The first gap of a non-separable two-dimensional optical lattice, without searching the zone

An atom in the infinite continuum has H = −(∂x² + 0.75∂y²) + V, of period 2π in each coordinate, with

V = −0.8 C₁ − C₂ + 0.1 C₃
C₁ = cos x
C₂ = cos y
C₃ = cos x cos y

All quantities are dimensionless, and Eₙ(k) is the nth Bloch level. Bound Δ = min E₂(k) − max E₁(k).

Bounds are rounded outwards (lower ones down, upper ones up). Percentages and bounds on Δ come from the printed numbers.

First compare with separable potentials. For factors in [−1, 1], a product falls short of 1 by at most the sum of their shortfalls, and is at most the mean of their squares. Both bounds are exact at the origin:

−1 + cos x + cos y ≤ C₃ ≤ 1/2 + (1/4) cos 2x + (1/4) cos 2y
V ≥ V₋ = −0.1 − 0.7 cos x − 0.9 cos y
V ≤ V₊ = 0.05 − 0.8 cos x + 0.025 cos 2x − cos y + 0.025 cos 2y

Their bands are sums of one-dimensional bands, whose edges are periodic or antiperiodic levels. Leaving out the constants:

axis | V₋: band 1 starts above | V₋: band 2 starts above | V₊: band 1 ends below
x | −0.208 | 0.527 | −0.211
y | −0.380 | 0.465 | −0.427

So E₁ ≤ 0.05 − 0.211 − 0.427 = −0.588 and, exciting along x, E₂ ≥ −0.1 + 0.527 − 0.38 = 0.047. That proves Δ ≥ 0.635.

Next put walls at x, y = ±π. Every Bloch state is allowed by free (Neumann) walls, and every state within hard (Dirichlet) walls obeys any Bloch condition. So at all k, E₂ is at least the second free level N₂, and E₁ at most the first hard level D₁. The box's states separate by parity. Term by term V ≥ −(0.8×1 + 1×1 + 0.1×1) = −1.9, and subdividing the cell proves V ≥ v = −1.71.

The factor cosⁿ(x/2) vanishes on the walls, and has ⟨−∂x²⟩ = n²/(8n − 4) and ⟨cos hx⟩ = n!²/[(n − h)!(n + h)!]. The product with n = 2 and 2 has kinetic energy 1/3 + 1/4, and ⟨C₁⟩ = 2/3, ⟨C₂⟩ = 2/3 and ⟨C₃⟩ = 4/9. So D₁ ≤ −0.572.

N₂ is the least of the second all-even free level and the other parities' lowest ones. To see how one is bounded, take the lowest that is odd only in x.

function | kinetic energy t | mean square
f₁ = sin(x/2) | 0.25 | 1/2
f₂ = sin(x/2) cos y | 1 | 1/4
f₃ = sin(3x/2) | 2.25 | 1/2
f₄ = sin(3x/2) cos y | 3 | 1/4
f₅ = sin(x/2) cos 2y | 3.25 | 1/4
f₆ = sin(3x/2) cos 2y | 5.25 | 1/4

C₁f₁ = −(1/2) f₁ + (1/2) f₃
C₂f₁ = f₂
C₃f₁ = −(1/2) f₂ + (1/2) f₄
Vf₁ = 0.4 f₁ − 1.05 f₂ − 0.4 f₃ + 0.05 f₄
C₁f₂ = −(1/2) f₂ + (1/2) f₄
C₂f₂ = (1/2) f₁ + (1/2) f₅
C₃f₂ = −(1/4) f₁ + (1/4) f₃ − (1/4) f₅ + (1/4) f₆
Vf₂ = −0.525 f₁ + 0.4 f₂ + 0.025 f₃ − 0.4 f₄ − 0.525 f₅ + 0.025 f₆

Orthogonal to f₁ and f₂, H ≥ t + v ≥ 2.25 − 1.71 = 0.54. So E = −0.06 is a lower bound if the Schur complement of H − E on f₁ and f₂ is nonnegative. Each other function lowers that by at most the product of its couplings over t + v − E, which leaves 1/2 × [[a, b], [b, c]], with
a = 0.71 − 0.16/0.6 − 0.00125/1.35 ≥ 0.442
c = 0.73 − 0.000625/0.6 − 0.08/1.35 − 0.1378125/1.6 − 0.0003125/3.6 ≥ 0.583
|b| = |−0.525 + 0.01/0.6 + 0.01/1.35| ≤ 0.501
As a > 0 and ac ≥ b², this level is at least −0.06. That is no better than the 0.047 from V₋.

In large bases of sines and cosines, Ritz's method and a Schur complement, with V ≥ −1.71 on the omitted functions, give:

walls | first function | its energy | lowest level | second level
free | 1 | 0 | [−0.671, −0.670] | [0.728, 0.729]
free | sin(y/2) | 0.6875 | [0.206, 0.207] | –
free | sin(x/2) | 0.65 | [0.09108, 0.09109] | –
free | sin(x/2) sin(y/2) | 1.3625 | [1.025, 1.026] | –
hard | cos(x/2) cos(y/2) | −0.4375 | [−0.60364, −0.60363] | –

So N₂ ≥ 0.09108, from the sin(x/2) level, D₁ ≤ −0.60363, and Δ ≥ 0.69471. Conversely, E₂ ≤ 0.09109 at k = (1/2, 0) and E₁ ≥ −0.60364 at (1/2, 1/2), so Δ ≤ 0.69473. Reflected in the walls, a box's states are Bloch states, and here the walls lose nothing within the precision. Smaller bases, with at least one function for each level, fall short of that upper bound on Δ as follows.

kinetic energy up to | free functions | N₂ ≥ | D₁ ≤ | Δ ≥ | relative shortfall | time
1 | 7 | −0.83 | −0.43 | −0.40 | 158% | 9 ms
2.5 | 13 | 0.011 | −0.597 | 0.608 | 12% | 18 ms
5 | 24 | 0.0902 | −0.6031 | 0.6933 | 0.21% | 10 ms
10 | 44 | 0.09108 | −0.60362 | 0.69470 | 0.0043% | 9 ms

Moving one pair of walls to 0 and 2π gives N₂ ≥ −0.619 and D₁ ≤ 0.103 for x; N₂ ≥ −0.657 and D₁ ≤ 0.253 for y. Each of these fails to separate the bands.